Three proposed lower bounds for Ge²⁸⁺

In atomic units and in the continuum, four electrons around a fixed charge 32 have H = Σ (pᵢ²/2 − 32/rᵢ) + Σ 1/rᵢⱼ, with six pairs. E is the lowest energy.
Test these claims.
(a) The repulsion is at least the Hartree energy, and so at least its tangent at a cloud with potential 4(1/r − 18/(e^(18r) − 1)), whose self-energy is below 4²·18/7. The screened levels sum to at least −1186.7, so E ≥ −1186.7 − 4²·18/7.
(b) The shells up to n hold about 2n³/3 electrons and each full one binds by 32², so E ≥ −32²·6^(1/3).
(c) The shells hold 2, 2. Each electron is screened by those in lower shells and by half of the others in its own, so E ≥ −2·31.5²/2 − 2·29.5²/8.

Final and intermediate bounds are rounded outwards (lower ones down, upper ones up) unless marked otherwise, with their coefficients rounded in the safe direction. Gaps come from the printed bounds.

1. A trial state. For this bound, take the filling 1s² 2p², which needn't be the atom's own. Average over determinants and drop exchange. By Newton's theorem each pair repels by at most ⟨1/r⟩ of its later member, so each subshell sees a point charge Z* and can be hydrogenic. Within a nodeless one there is a further factor 1 − C(4n, 2n)/16ⁿ, at most 5/8 for 1s and 0.73 for 2p.
1s²: Z* = 32 − 5/16 = 31.6875, energy −2·31.6875²/2 ≤ −1004.09
2p²: Z* = 32 − 2 − 0.5·0.73 = 29.635, energy −2·29.635²/8 ≤ −219.55
The sum gives E ≤ −1223.64.

2. A bound that holds. The bare shells give −512·(2 + 2/4) = −1280. Let v = δ/(e^(δr) − 1). Lowering the centrifugal 1/r² to v² + δv makes −32v solvable (Eckart), with levels −(32/n − nδ/2)²/2 for all ℓ < n. Once n²δ ≥ 64 a level counts as 0, which is higher. Their filled sum is at least
S = −(32 − δ/2)² − (16 − δ)² = −1280 + 64δ − 5δ²/4.
A cloud with potential Q(1/r − v) turns p²/2 − 32/r into Q/32 of the screened operator plus 1 − Q/32 of the bare one, and each is filled separately. The kernel (1 − e^(−μr))/r < 1/r is positive definite, and completing its square about a potential u(r)/r with u(0) = 0 gives Σ 1/rᵢⱼ ≥ Σ u(rᵢ)/rᵢ − ½∫(u′² + u″²/μ²)dr − 2μ. For u = Q(1 − rv) the integral term is Q²(δ + δ³/(5μ²))(15 − π²)/36, and (15 − π²)/36 < 1/7. The rows show the best Q from a scan of integers, and one other.
Q = 2, μ = 0.49δ: E ≥ (1/16)S − (15/16)·1280 − (4/7 + 4/(35·0.49²) + 4·0.49/2)δ ≥ −1280 + 1.972δ − 0.07813δ², at least −1267.57 for δ = 13.
Q = 4, μ = 0.77δ: E ≥ (1/8)S − (7/8)·1280 − (16/7 + 16/(35·0.77²) + 4·0.77/2)δ ≥ −1280 + 3.403δ − 0.1563δ², at least −1261.48 for δ = 11.

3. The claims.
(a) comes to about −1227.84, which the bounds here don't decide, though a numerical estimate of E, −1230.54 (uncertified), is below it. The argument fails. The Hartree energy counts 4²/2 pairs where there are 6, and knows nothing of exchange or correlation. Step 2 pays for that through μ.
(b) comes to −1860.74 (rounded down), and is sound. The shells up to n hold n(n + 1)(2n + 1)/3, which is more, so the estimate errs on the safe side: exact filling gives −512·(2 + 2/4) = −1280.
(c) comes to −1209.82 (rounded down), and is false: the trial state lies at least 13.82 below it. Newton's theorem makes that the most screening, not the least, so the number is an upper bound.

Result: −1261.48 ≤ E ≤ −1223.64. Relative to the trial state's total binding, 1223.64, the gaps are 3.1% (Onsager) and 52.1% (claim (b)).